A particle in a convex heptagon

The vertices are A(1, 0), B(3, 0), C(4, 1), D(5, 4), E(1, 5), F(0, 2) and G(0, 1). Bound the lowest eigenvalue λ of the continuum −∇² with hard walls.

Bounds are rounded outwards (lower ones down, upper ones up), and mean energies are rounded up. Gaps and errors come from the printed bounds.

Each side has a linear function d that vanishes on it, and a point's distance from it is d/|∇d|.

side | function | length | value at (2, 2) | length/distance
AB | d₁ = y | 2 | 2 | 1
BC | d₂ = y + 3 − x | √2 | 3 | 2/3
CD | d₃ = y + 11 − 3x | √10 | 7 | 10/7
DE | d₄ = 21 − x − 4y | √17 | 11 | 17/11
EF | d₅ = 3x + 2 − y | √10 | 6 | 5/3
FG | d₆ = x | 1 | 2 | 1/2
GA | d₇ = x + y − 1 | √2 | 3 | 2/3

The area is S = 18, the perimeter P = 16.276, and the last column adds up to Q = 7.4740. As d₃ + d₅ = 13, the inradius is R ≤ 13/(√10 + √10) ≤ 2.056. With j = 2.4048255… the first zero of J₀, the classical inequalities for convex regions give:

name | inequality | bound
Hersch | λ ≥ (π/2R)² | 0.5837
Makai | λ ≥ (πP/4S)² | 0.5043
Faber–Krahn | λ ≥ πj²/S | 1.009
Pólya–Szegő | λ ≤ j²Q/2S | 1.201
Pólya | λ ≤ (πP/2S)² | 2.018

Next, |∇ψ|² = (1/10)(∂xψ + 3∂yψ)² + (1/10)(3∂xψ − ∂yψ)². The longest chords in these directions are (20/13)×(1, 3) (between A and (33/13, 60/13)) and (13/10)×(3, −1) (between E and (49/10, 37/10)). On a chord t×v, the squared derivative along v costs at least π²/t², so λ ≥ π²(169/4000 + 10/169) ≥ 1.000.

Barta's bound is the infimum of −∇²φ/φ for a positive φ. With φ = d₁^0.7 d₃ d₄^0.9 d₅^0.9 d₆^0.1 d₇^0.4 that ratio is

0.21/d₁² + 1.53/d₄² + 0.9/d₅² + 0.09/d₆² + 0.48/d₇² − 1.4/(d₁d₃) + 5.04/(d₁d₄) + 1.26/(d₁d₅) − 0.56/(d₁d₇) + 1.8/(d₃d₄) + 18/(d₃d₅) + 0.6/(d₃d₆) + 1.6/(d₃d₇) − 1.62/(d₄d₅) + 0.18/(d₄d₆) + 3.6/(d₄d₇) − 0.54/(d₅d₆) − 1.44/(d₅d₇) − 0.08/(d₆d₇).

Exact Bernstein coefficients on 17 triangles show it to be at least 0.825. At (2.2, 2.1), where d = (2.1, 2.9, 6.5, 10.4, 6.5, 2.2, 3.3), it is 0.8275. This bound is below Faber–Krahn's.

Crouzeix–Raviart elements prove λ₂ ≥ 2.45, so Temple's bound is mean − variance/(2.45 − mean). The trial states are d₁d₂d₃d₄d₅d₆d₇ times a polynomial. The mean energy and variance below belong to the polynomial that is best for Temple, and Rayleigh's upper bound has its own.

degree | terms | mean | variance | Temple | Rayleigh | gap/Rayleigh | time
0 | 1 | 1.563 | 1.88 | no bound | 1.563 | – | 9 ms
1 | 3 | 1.264 | 0.629 | 0.733 | 1.223 | 40% | 10 ms
2 | 6 | 1.329 | 0.610 | 0.784 | 1.151 | 32% | 10 ms
4 | 15 | 1.438 | 0.542 | 0.902 | 1.098 | 18% | 20 ms
6 | 28 | 1.454 | 0.495 | 0.957 | 1.082 | 12% | 30 ms
8 | 45 | 1.464 | 0.467 | 0.990 | 1.0763 | 8.0% | 40 ms

Lehmann–Goerisch with 806 quintic finite-element functions gives 1.072547 ≤ λ ≤ 1.072551. Measured from the latter, Temple's error at degree 8 is about 22 times Rayleigh's. At F, with 161.6°, ψ grows as r^1.11, but these polynomials as r².